Temple's bound for He₃H₆¹¹⁺ as a piece of the square lattice

Nuclei 1–9, of charges 1, 1, 1, 1, 2, 2, 1, 2, 1, are fixed in the xy plane at (0,1), (1,0), (1,1), (1,2), (2,0), (2,2), (3,0), (3,1) and (3,2), in units of 0.8. An electron in ℝ³, at distances r₁, …, r₉ from them, has H = −½Δ − 1/r₁ − 1/r₂ − 1/r₃ − 1/r₄ − 2/r₅ − 2/r₆ − 1/r₇ − 2/r₈ − 1/r₉ in atomic units. We enclose its ground energy E from a trial function's mean ⟨H⟩ and variance σ².

Bounds are rounded outwards (lower ones down, upper ones up), and gaps come from the printed numbers. Each basis's ⟨H⟩ and Eckart's numerator are rounded up, and ρ and Eckart's denominator down.

The point group C₂v makes the sites within {2,4}, {5,6} and {7,9} equivalent. The distances, which the sums use unrounded, are
site | to 1 | to 2,4 | to 3 | to 5,6 | to 7,9 | to 8 | others' charge/distance, summed | ⟨H⟩ in its 1s orbital
1 | – | 1.13 (×2) | 0.8 | 1.79 (×2) | 2.53 (×2) | 2.4 | 6.88 | −6.32
2 | 1.13 | 1.6 | 0.8 | 0.8, 1.79 | 1.6, 2.26 | 1.79 | 8.56 | −7.18
3 | 0.8 | 0.8 (×2) | – | 1.13 (×2) | 1.79 (×2) | 1.6 | 9.65 | −7.79
5 | 1.79 | 0.8, 1.79 | 1.13 | 1.6 | 0.8, 1.79 | 1.13 | 8.08 | −9.71
7 | 2.53 | 1.6, 2.26 | 1.79 | 0.8, 1.79 | 1.6 | 0.8 | 8.76 | −7.16
8 | 2.4 | 1.79 (×2) | 1.6 | 1.13 (×2) | 0.8 (×2) | – | 8.20 | −9.80

The ground state has no node, so the group leaves it unchanged, and all trial functions below are invariant too. If ρ is at most the next level of that symmetry, then ⟨(H−E)(H−ρ)⟩ ≥ 0, so E ≥ ⟨H⟩ − σ²/(ρ − ⟨H⟩) once ⟨H⟩ < ρ. Birman–Schwinger with N Sturmian shells on each of the 9 sites and a bounded tail certifies these floors under the first three such levels:
N | lowest | second | third | time
2 | −14.8 | −14.3 | −12.0 | 30 ms
4 | −11.4 | −9.67 | −8.28 | 30 ms
6 | −11.1 | −9.26 | −7.65 | 70 ms
8 | −11.1 | −9.20 | −7.54 | 0.3 s
11 | −11.00 | −9.178 | −7.500 | 2.4 s
So take ρ = −9.18.

As a first trial function u, add up
−3e^(−0.6rᵢ²) + 2e^(−5rᵢ²) for i = 2,4;
3e^(−0.6r₃²) + 3e^(−5r₃²);
4e^(−0.6rᵢ²) + 8e^(−5rᵢ²) for i = 5,6;
−3e^(−0.6rᵢ²) + 3e^(−5rᵢ²) for i = 7,9;
4e^(−0.6r₈²) + 10e^(−5r₈²).
With T = −½Δ and V = T − H, normalized u has ⟨T⟩ = 2.26, ⟨V⟩ = 12.83, ‖Tu‖² = 17.75, 2⟨Tu,Vu⟩ = 78.65 and ⟨V²⟩ = 182.17. So ⟨H⟩ is in [−10.58, −10.57] and σ² = ‖Hu‖² − ⟨H⟩² ≈ 17.75 − 78.65 + 182.17 − 111.90, from unrounded integrals, is at most 9.38, which gives E ≥ −10.58 − 9.38/1.39 ≥ −17.4.

Now give each site Gaussians with exponents 0.12×2.5ʲ, j = 0–31 for s, 1–10 for p, 1–6 for d and 2–4 for f, and keep their combinations of that symmetry; the interval integrals take 37 s. Temple uses the Ritz vector, and Lehmann's bound is Temple's maximized over the basis, which grows in j or in angular momentum, whichever gives the smaller σ². The split is the percentage of σ² within 0.05 of a site, from 0.05 to 0.5, and beyond 0.5 (uncertified).
basis | size | ⟨H⟩ | σ² ≤ | split | Temple | Lehmann | its gap/(−E)
s, j≤3 | 24 | −10.68 | 7.01 | 32/50/18 | −15.4 | −14.7 | 37%
s, j≤6 | 42 | −10.84 | 4.37 | 65/19/16 | −13.5 | −13.0 | 20%
s, j≤10 | 66 | −10.849 | 1.75 | 37/24/39 | −11.90 | −11.76 | 8.3%
sp, j≤10 | 156 | −10.982 | 0.675 | 89/5/6 | −11.36 | −11.31 | 3.0%
sp, j≤15 | 186 | −10.9828 | 0.137 | 48/20/32 | −11.059 | −11.049 | 0.60%
spd, j≤15 | 276 | −10.9862 | 0.0683 | 92/3/5 | −11.025 | −11.021 | 0.32%
spd, j≤20 | 306 | −10.98628 | 0.0118 | 56/18/26 | −10.9929 | −10.9919 | 0.051%
spd, j≤25 | 336 | −10.98628 | 0.00609 | 15/35/50 | −10.9897 | −10.9888 | 0.023%
spdf, j≤25 | 390 | −10.986403 | 0.00141 | 49/22/29 | −10.98719 | −10.98707 | 0.0061%
spdf, j≤31 | 426 | −10.986403 | 0.000804 | 10/38/52 | −10.98685 | −10.98674 | 0.0031%
In the last row Temple's bound is 0.000804/1.81 ≈ 0.00044 under ⟨H⟩, and beats the Sturmian floor −11.00.

Raising the top exponent from 111759 to 1.1×10⁷ divides σ² by 5.8 and lifts Temple's bound by 0.032, while the unrounded ⟨H⟩ moves by 2×10⁻⁸. A missing cusp costs variance in proportion to (charge × ψ)² at the site. The best ψ has |ψ| = 0.063 at {1}, |ψ| = 0.25 at {2,4}, |ψ| = 0.38 at {3}, |ψ| = 0.90 at {5,6}, |ψ| = 0.38 at {7,9} and |ψ| = 1.1 at {8}, which, counting every site, predicts shares of <1%, 1%, 1%, 55%, 2% and 41%; within 0.05 of the sites, the row spd, j≤15 has <1%, 1%, 1%, 55%, 3% and 40%.

Leaving out some of the 426 functions moves the two unrounded bounds as follows:
left out | ⟨H⟩ rises by | Lehmann falls by
j>10 | 2.0×10⁻⁵ | 0.29
exponents up to 0.3 | 3.5×10⁻⁶ | 3.1×10⁻⁵
p | 0.0017 | 0.036
d | 0.00061 | 0.0094
f | 0.00012 | 0.0017
those on {1} | 5.7×10⁻⁵ | 0.00067
those on {2,4} | 0.0014 | 0.0041
those on {3} | 0.0020 | 0.0038
those on {5,6} | 0.058 | 0.18
those on {7,9} | 0.0034 | 0.016
those on {8} | 0.041 | 0.018

The second level's floor from N = 2, −14.3, is under E itself and can't serve as ρ. With ρ = −9.67 from N = 4, Temple's last gap would be 0.00061 in place of 0.00044. Ignoring symmetry, ρ couldn't exceed the first excited level, about −9.50 (uncertified), which would widen the gap at least 1.2-fold. Lehmann's method with two levels under ρ = −7.5 gives E ≥ −10.98658. Its floor for the second level of this symmetry, with the second Ritz value, puts that level in [−9.16442, −9.16426], which is [1.82198, 1.82232] above E. By Eckart's inequality, at most (⟨H⟩ − E)/(ρ − E) ≤ 0.00018/1.80 ≤ 0.00010 of the last Ritz vector's squared norm lies outside the true state. Altogether −10.98658 ≤ E ≤ −10.986403.